A particle in a floor plan of nine rectangles

· A · · ·
B C D E F
G H · · ·
I · · · ·

The columns are 4, 1, 3, 1 and 1 wide, and the rows, from the top, 3, 2, 2 and 2 high. Bound the lowest eigenvalue λ of the continuum −∇² in the lettered region, with ψ = 0 on its walls. How is the kinetic energy shared between the directions?

Bounds, including the ranges in percent, are rounded outwards (lower ones down, upper ones up). Gaps and those ranges come from the printed bounds.

Enlarging the region lowers λ, so the enclosing 10×9 box gives λ ≥ π²(1/100 + 1/81) ≥ 0.2205. Rounding it into a disc of the same area 41 also lowers it (Faber–Krahn), so λ ≥ 2.4048²π/41 ≥ 0.4431. Along a wall-to-wall chord of length ℓ, the kinetic energy is at least π²/ℓ² per unit probability. Summed over the axis-parallel chords through a point, 1/ℓ² is 1/100 + 1/49 = 149/4900 in C; 1/100 + 1/36 = 17/450 in B; 1/49 + 1/25 = 74/1225 in H; 1/36 + 1/25 = 61/900 in G; 1/36 + 1/16 = 13/144 in I; 1/100 + 1/4 = 13/50 in D, E and F; and no less in A. So λ ≥ 149π²/4900 ≥ 0.3001.

The inscribed 4×6 rectangle BGI gives λ ≤ 13π²/144 ≤ 0.8911. A better trial state mixes the normalized ground states of three rectangles, each extended by zero: u₁ on BGI (4×6, level 0.8911), u₂ on BCGH (5×4, level 1.012) and u₃ on BCDEF (10×2, level 2.567). Where they overlap, (∫uᵢuⱼ, ∫∇uᵢ·∇uⱼ) is (0.753, 0.504) for u₁u₂; (0.163, 0.0609) for u₁u₃; (0.360, 0.258) for u₂u₃. These are rounded to the safe side, and ψ = 10u₁ + 6u₂ + u₃ has ∫ψ² ≥ 234.94 and ∫|∇ψ|² ≤ 192.903, so λ ≤ 0.8211.

Hersch's method gives each shared edge its own number p, and adds p∫ψ² over that edge to the energy on one side and −p∫ψ² on the other, which changes nothing in total. Each rectangle then separates into intervals with these Robin coefficients at their ends (∞ at walls), and λ is at least the lowest rectangle's level. The table gives each interval's two coefficients and its ground state, with rounded constants and coordinates measured within the rectangle, and adds up the exact levels, each rounded down.

rectangle | x ends: ground state | y ends: ground state | level ≥
A | (∞, ∞): sin(πx) | (−3.02, ∞): sinh(3.02(3−y)) | 9.869 − 9.121 = 0.748
B | (∞, 0.46): sin(0.564x) | (−0.22, ∞): sin(0.613(2−y)) | 0.317 + 0.375 = 0.692
C | (−0.46, 1.33): sin(0.447(1−x) + 0.32) | (0.06, 3.02): sin(0.712(2−y) + 0.23) | 0.199 + 0.506 = 0.705
D | (−1.33, 1.34): sinh(1.33(3−x) + 2.8) | (∞, ∞): sin(πy/2) | −1.769 + 2.467 = 0.698
E | (−1.34, 1.53): sinh(1.33(1−x) + 1.3) | (∞, ∞): sin(πy/2) | −1.760 + 2.467 = 0.707
F | (−1.53, ∞): sinh(1.33(1−x)) | (∞, ∞): sin(πy/2) | −1.769 + 2.467 = 0.698
G | (∞, 0.95): sin(0.638x) | (0.44, 0.22): cos(0.537y − 0.69) | 0.406 + 0.288 = 0.694
H | (−0.95, ∞): sin(0.385(1−x)) | (∞, −0.06): sin(0.745y) | 0.148 + 0.555 = 0.703
I | (∞, ∞): sin(πx/4) | (∞, −0.44): sin(0.296y) | 0.616 + 0.087 = 0.703

Hence λ ≥ 0.692, set by B. Subdividing tightens this. Each row below uses the optimal p on its grid for the lower bound, and Rayleigh–Ritz with piecewise biquadratic functions for the upper one. Graded parts grow as 1:3:5:… from both ends.

parts per side | numbers p | functions | lower | upper | gap/upper | time
1 | 9 | 19 | 0.696 | 0.744 | 6.5% | 4 ms
2 equal | 54 | 109 | 0.709 | 0.735 | 3.5% | 8 ms
4 equal | 252 | 505 | 0.719 | 0.732 | 1.8% | 20 ms
8 equal | 1080 | 2161 | 0.7246 | 0.7302 | 0.77% | 70 ms
8 graded | 1080 | 2161 | 0.7270 | 0.7297 | 0.37% | 70 ms
16 graded | 4464 | 8929 | 0.72873 | 0.72949 | 0.10% | 0.3 s

The certificate's 0.692 closes 87% of the gap between Faber–Krahn's 0.4431 and the upper bound 0.72949.

Let T be the ground state's kinetic energy along the x axis. Multiplying that term by t is the same as dividing lengths along the axis by √t, and the new level is at most 0.72949 + (t − 1)T.

t | lower | upper | hence
0.25 | 0.40026 | 0.40073 | T ≤ 0.439
0.64 | 0.57544 | 0.57638 | T ≤ 0.428
0.81 | 0.6484 | 0.6496 | T ≤ 0.427
1.21 | 0.8145 | 0.8161 | T ≥ 0.404
1.44 | 0.9070 | 0.9088 | T ≥ 0.403
4 | 1.7998 | 1.8036 | T ≥ 0.356

With 0.72873 ≤ λ ≤ 0.72949, T is 55% to 59% of λ along x (the best trial state has 57.1%).